Bounding H² instead of H: an Ising–XXZ model on a star with four arms

Each site has a spin ½ with Pauli matrices X, Y, Z, and a string is a product of these. Enclose the lowest eigenvalue E₀ of
  (a) H = Z₁Z₂ + Z₁Z₃ + Z₁Z₄ + Z₁Z₅ + X₁X₂ + Y₁Y₂
  (b) H = 2Z₁Z₂ + 2Z₁Z₃ + 2Z₁Z₄ + 2Z₁Z₅ + X₁X₃ + Y₁Y₃
  (c) H = −3Z₁Z₂ − Z₁Z₃ − Z₁Z₄ − Z₁Z₅ + X₁X₂ + Y₁Y₂

Bounds are rounded outwards (lower ones down, upper ones up). Percentages come from the rounded numbers as printed.

(a) A sum Σ aP of mutually anticommuting strings squares to Σ a², so it is at least −√(Σ a²). Splitting the terms into such groups,
  X₁X₂ + Z₁Z₃ ≥ −√(1 + 1) = −√2
  Y₁Y₂ + Z₁Z₄ ≥ −√(1 + 1) = −√2
  Z₁Z₂ + Z₁Z₅ ≥ −2 (term by term)
and E₀ ≥ −2 − 2√2 ≥ −4.8285.

In H², only commuting pairs leave cross terms:
  2(Z₁Z₂)(Z₁Z₃) = 2Z₂Z₃
  2(Z₁Z₂)(Z₁Z₄) = 2Z₂Z₄
  2(Z₁Z₂)(Z₁Z₅) = 2Z₂Z₅
  2(Z₁Z₂)(X₁X₂) = −2Y₁Y₂
  2(Z₁Z₂)(Y₁Y₂) = −2X₁X₂
  2(Z₁Z₃)(Z₁Z₄) = 2Z₃Z₄
  2(Z₁Z₃)(Z₁Z₅) = 2Z₃Z₅
  2(Z₁Z₄)(Z₁Z₅) = 2Z₄Z₅
  2(X₁X₂)(Y₁Y₂) = −2Z₁Z₂
So H² = 6 + 2Z₂Z₃ + 2Z₂Z₄ + 2Z₂Z₅ − 2Y₁Y₂ − 2X₁X₂ + 2Z₃Z₄ + 2Z₃Z₅ + 2Z₄Z₅ − 2Z₁Z₂.

Grouping again,
  −2X₁X₂ + 2Z₂Z₃ ≤ √(4 + 4) = 2√2
  −2Y₁Y₂ + 2Z₂Z₄ ≤ √(4 + 4) = 2√2
  −2Z₁Z₂ + 2Z₃Z₄ + 2Z₂Z₅ + 2Z₃Z₅ + 2Z₄Z₅ ≤ 10 (term by term)
Thus H² ≤ 16 + 4√2 and E₀ ≥ −4.6537.

For an upper bound, take these blocks side by side (unnormalized, with Z = 1 on ↑):
  |↑↓↑⟩ − 3|↓↑↑⟩ on sites 1, 2 and 3, with ⟨Z₁⟩ = ⟨Z₁Z₃⟩ = −4/5, ⟨X₁X₂⟩ = ⟨Y₁Y₂⟩ = −3/5, ⟨Z₁Z₂⟩ = −1
  |↑⟩ on site 4, with ⟨Z₄⟩ = 1
  |↑⟩ on site 5, with ⟨Z₅⟩ = 1
A term's mean is the product of its parts' means in the blocks. This gives ⟨H⟩ = −1 − 4/5 − 4/5 − 4/5 − 3/5 − 3/5 = −23/5 = −4.6.

Hence −4.6537 ≤ E₀ ≤ −4.6, a gap of 1.2% of the trial energy's depth below the spectrum's mean (at 0). Numerically (uncertified) E₀ ≈ −4.6056, so the lower bound has 90% of the slack.

(b) Grouping the terms,
  X₁X₃ + 2Z₁Z₄ ≥ −√(1 + 4) = −√5
  Y₁Y₃ + 2Z₁Z₅ ≥ −√(1 + 4) = −√5
  2Z₁Z₂ + 2Z₁Z₃ ≥ −4 (term by term)
and E₀ ≥ −4 − 2√5 ≥ −8.4722.

The cross terms are
  2(2Z₁Z₂)(2Z₁Z₃) = 8Z₂Z₃
  2(2Z₁Z₂)(2Z₁Z₄) = 8Z₂Z₄
  2(2Z₁Z₂)(2Z₁Z₅) = 8Z₂Z₅
  2(2Z₁Z₃)(2Z₁Z₄) = 8Z₃Z₄
  2(2Z₁Z₃)(2Z₁Z₅) = 8Z₃Z₅
  2(2Z₁Z₃)(X₁X₃) = −4Y₁Y₃
  2(2Z₁Z₃)(Y₁Y₃) = −4X₁X₃
  2(2Z₁Z₄)(2Z₁Z₅) = 8Z₄Z₅
  2(X₁X₃)(Y₁Y₃) = −2Z₁Z₃
So H² = 18 + 8Z₂Z₃ + 8Z₂Z₄ + 8Z₂Z₅ + 8Z₃Z₄ + 8Z₃Z₅ − 4Y₁Y₃ − 4X₁X₃ + 8Z₄Z₅ − 2Z₁Z₃.

Grouping again,
  −4X₁X₃ + 8Z₂Z₃ ≤ √(16 + 64) = 4√5
  −4Y₁Y₃ + 8Z₃Z₄ ≤ √(16 + 64) = 4√5
  −2Z₁Z₃ + 8Z₂Z₄ + 8Z₂Z₅ + 8Z₃Z₅ + 8Z₄Z₅ ≤ 34 (term by term)
Thus H² ≤ 52 + 8√5 and E₀ ≥ −8.36.

For an upper bound, take these blocks side by side:
  |↑↓↑⟩ − 6|↓↑↑⟩ on sites 1, 3 and 4, with ⟨Z₁⟩ = ⟨Z₁Z₄⟩ = −35/37, ⟨X₁X₃⟩ = ⟨Y₁Y₃⟩ = −12/37, ⟨Z₁Z₃⟩ = −1
  |↑⟩ on site 2, with ⟨Z₂⟩ = 1
  |↑⟩ on site 5, with ⟨Z₅⟩ = 1
This gives ⟨H⟩ = 2·(−35/37) + 2·(−1) + 2·(−35/37) + 2·(−35/37) − 12/37 − 12/37 = −308/37 ≤ −8.3243.

Hence −8.36 ≤ E₀ ≤ −8.3243, a gap of 0.43% of the trial energy's depth below the spectrum's mean (at 0). Numerically E₀ ≈ −8.3246, so the lower bound has over 99% of the slack.

(c) Grouping the terms,
  X₁X₂ − Z₁Z₃ ≥ −√(1 + 1) = −√2
  Y₁Y₂ − Z₁Z₄ ≥ −√(1 + 1) = −√2
  −3Z₁Z₂ − Z₁Z₅ ≥ −4 (term by term)
and E₀ ≥ −4 − 2√2 ≥ −6.8285.

The cross terms are
  2(−3Z₁Z₂)(−Z₁Z₃) = 6Z₂Z₃
  2(−3Z₁Z₂)(−Z₁Z₄) = 6Z₂Z₄
  2(−3Z₁Z₂)(−Z₁Z₅) = 6Z₂Z₅
  2(−3Z₁Z₂)(X₁X₂) = 6Y₁Y₂
  2(−3Z₁Z₂)(Y₁Y₂) = 6X₁X₂
  2(−Z₁Z₃)(−Z₁Z₄) = 2Z₃Z₄
  2(−Z₁Z₃)(−Z₁Z₅) = 2Z₃Z₅
  2(−Z₁Z₄)(−Z₁Z₅) = 2Z₄Z₅
  2(X₁X₂)(Y₁Y₂) = −2Z₁Z₂
So H² = 14 + 6Z₂Z₃ + 6Z₂Z₄ + 6Z₂Z₅ + 6Y₁Y₂ + 6X₁X₂ + 2Z₃Z₄ + 2Z₃Z₅ + 2Z₄Z₅ − 2Z₁Z₂. Shifting H cancels Y₁Y₂ and X₁X₂: (H − 3)² = 23 + 6Z₂Z₃ + 6Z₂Z₄ + 6Z₂Z₅ + 16Z₁Z₂ + 2Z₃Z₄ + 2Z₃Z₅ + 6Z₁Z₃ + 2Z₄Z₅ + 6Z₁Z₄ + 6Z₁Z₅.

Grouping again,
  16Z₁Z₂ + 6Z₁Z₃ + 6Z₂Z₃ + 6Z₁Z₄ + 6Z₂Z₄ + 2Z₃Z₄ + 6Z₁Z₅ + 6Z₂Z₅ + 2Z₃Z₅ + 2Z₄Z₅ ≤ 58 (term by term)
Thus (H − 3)² ≤ 81 and E₀ ≥ −6.

For an upper bound, take the uniform mixture with Z₁Z₂ = Z₁Z₃ = Z₁Z₄ = Z₁Z₅ = 1. Only products of the fixed strings have nonzero means, so ⟨X₁X₂⟩ = ⟨Y₁Y₂⟩ = 0. This gives ⟨H⟩ = −3 − 1 − 1 − 1 = −6. The bounds meet, so E₀ = −6.